SU(4) electrons at fillings 1/5, 2/3 and 5/3 of graphene's N = 2 Landau level, near a weaker dielectric

Electrons with four degenerate flavours on the infinite plane are confined to graphene's N = 2 Landau level, with ν particles per flux quantum. Lengths are in magnetic lengths ℓ, and energies in e²/ℓ. A half-space with 0.25 times the host's permittivity begins at distance 1, which gives each unit charge an image 0.6. The pair potential is v(r) = 1/r + 0.6/√(r² + 4), with transform v̂(k) = 2π(1 + 0.6 exp(−2k))/k. The level's form factor is F = 1 − (3/4)x + (1/16)x², with x = k². We bound ε, the least interaction energy per particle less the uniform mean field, over all flavour states, in this projected model.

Bounds are rounded outwards: lower ones and their terms down, and upper ones (the trial states' energies) up. Gaps and percentages come from the printed numbers.

The guiding centres Rⱼ have a structure factor s = ⟨|Σⱼ exp(ik·Rⱼ)|²⟩/N ≥ 0, averaged over angles and without the mean density's peak. Write x = k² and [f] = ∫s f exp(−x/2) dx. A particle has on average aₘ = 2ν − 2(−1)ᵐ + [Lₘ] ≥ 0 partners of relative angular momentum m, with Laguerre's Lₘ(x). Swapping a pair's flavours gives −(−1)ᵐ, so the SU(4) generators' structure factor, also nonnegative, has moments [Lₘ]′ = 15/2 − (5/4)aₘ for even m and −15/2 + (3/4)aₘ for odd m. With U = (1 − (3/4)x + (1/16)x²)² v̂/(4π), ε = ε₀ + [U]/2, where ε₀ = −½∫U exp(−x/2) dx = −0.45146, rounded down. Since s ≥ 0, any W ≤ U has [W] ≤ [U], and any Y ≥ 0 has [Y] ≥ 0. A certificate is a W whose moment the constraints bound from below. Interval arithmetic proves each inequality for all x > 0.

ν = 1/5.
W = 0.113975L₀ + 0.0282L₁ + 0.0644L₂ + 0.0529L₃ + 0.0272L₄ + 0.0057L₅ = 0.292375 − 0.453x + 0.4433x²/2 − 0.2187x³/6 + 0.0557x⁴/24 − 0.0057x⁵/120 ≤ U
Y = 0.0001L₀ ≥ 0

x | 0.5 | 1 | 1.5 | 2.5 | 4 | 5.7 | 9.5 | 13.8
U | 0.3325 | 0.0528 | 0.0001 | 0.0761 | 0.2527 | 0.3259 | 0.0381 | 0.8772
W | 0.1169 | 0.0268 | −0.00004 | 0.0617 | 0.2395 | 0.3255 | −0.0307 | 0.8561
Y | 0.0001 | 0.0001 | 0.0001 | 0.0001 | 0.0001 | 0.0001 | 0.0001 | 0.0001

So [W] − [Y]′ = 0.2368 − 0.58475ν + 0.1141a₀ + 0.0282a₁ + 0.0644a₂ + 0.0529a₃ + 0.0272a₄ + 0.0057a₅, and ε ≥ −0.45146 + 0.05992 = −0.39154.

ν = 2/3. No short certificate was found that gains much.

ν = 5/3. No short certificate was found that gains much.

Upper bounds come from Hartree–Fock states with full flavours and one partly filled. Uniform occupation f of a flavour gives its particles fε₀.

State | ν = 1/5 | ν = 2/3 | ν = 5/3
uniform occupation | −0.0902 | −0.3009 | −0.3912
stripes | −0.3170 (period 5.7) | −0.4044 (period 5.6) | −0.4326 (period 5.6)
triangular Wigner crystal | −0.3589 | −0.4038 (of holes) | −0.4324 (of holes)
triangular crystal of 2-particle bubbles | −0.3191 | −0.4146 (of holes) | −0.4367 (of holes)
triangular crystal of 3-particle bubbles | −0.2353 | −0.4001 (of holes) | −0.4309 (of holes)
triangular crystal of 4-particle bubbles | – | −0.3783 (of holes) | −0.4222 (of holes)

Optimized lower bounds follow, first from the pair constraints up to a given m, and last with one group of them left out.

Constraints | ν = 1/5 | ν = 2/3 | ν = 5/3 | Time
s ≥ 0 alone | −0.4515 | −0.4515 | −0.4515 | –
m ≤ 1 | −0.4515 | −0.4515 | −0.4515 | 0.06 s
m ≤ 3 | −0.4282 | −0.4515 | −0.4515 | 0.09 s
m ≤ 5 | −0.3910 | −0.4515 | −0.4515 | 0.08 s
m ≤ 7 | −0.3882 | −0.4514 | −0.4515 | 0.2 s
m ≤ 11 | −0.3881 | −0.4513 | −0.4515 | 0.1 s
m ≤ 15 | −0.3879 | −0.4513 | −0.4515 | 0.2 s
m ≤ 19 | −0.3877 | −0.4513 | −0.4515 | 0.3 s
m ≤ 18 without aₘ ≥ 0 | −0.4515 | −0.4515 | −0.4515 | –
m ≤ 19 without the flavour channel | −0.3877 | −0.4513 | −0.4515 | –

With gaps relative to the best trial energy:
At ν = 1/5, −0.3877 ≤ ε ≤ −0.3589 (8.0%); at maximal polarization, the pair constraints of the one partly filled flavour give ε ≥ −0.3874.
At ν = 2/3, −0.4513 ≤ ε ≤ −0.4146 (8.9%); at maximal polarization, the pair constraints of the one partly filled flavour give ε ≥ −0.4340.
At ν = 5/3, −0.4515 ≤ ε ≤ −0.4367 (3.4%); at maximal polarization, the pair constraints of the one partly filled flavour give ε ≥ −0.4445.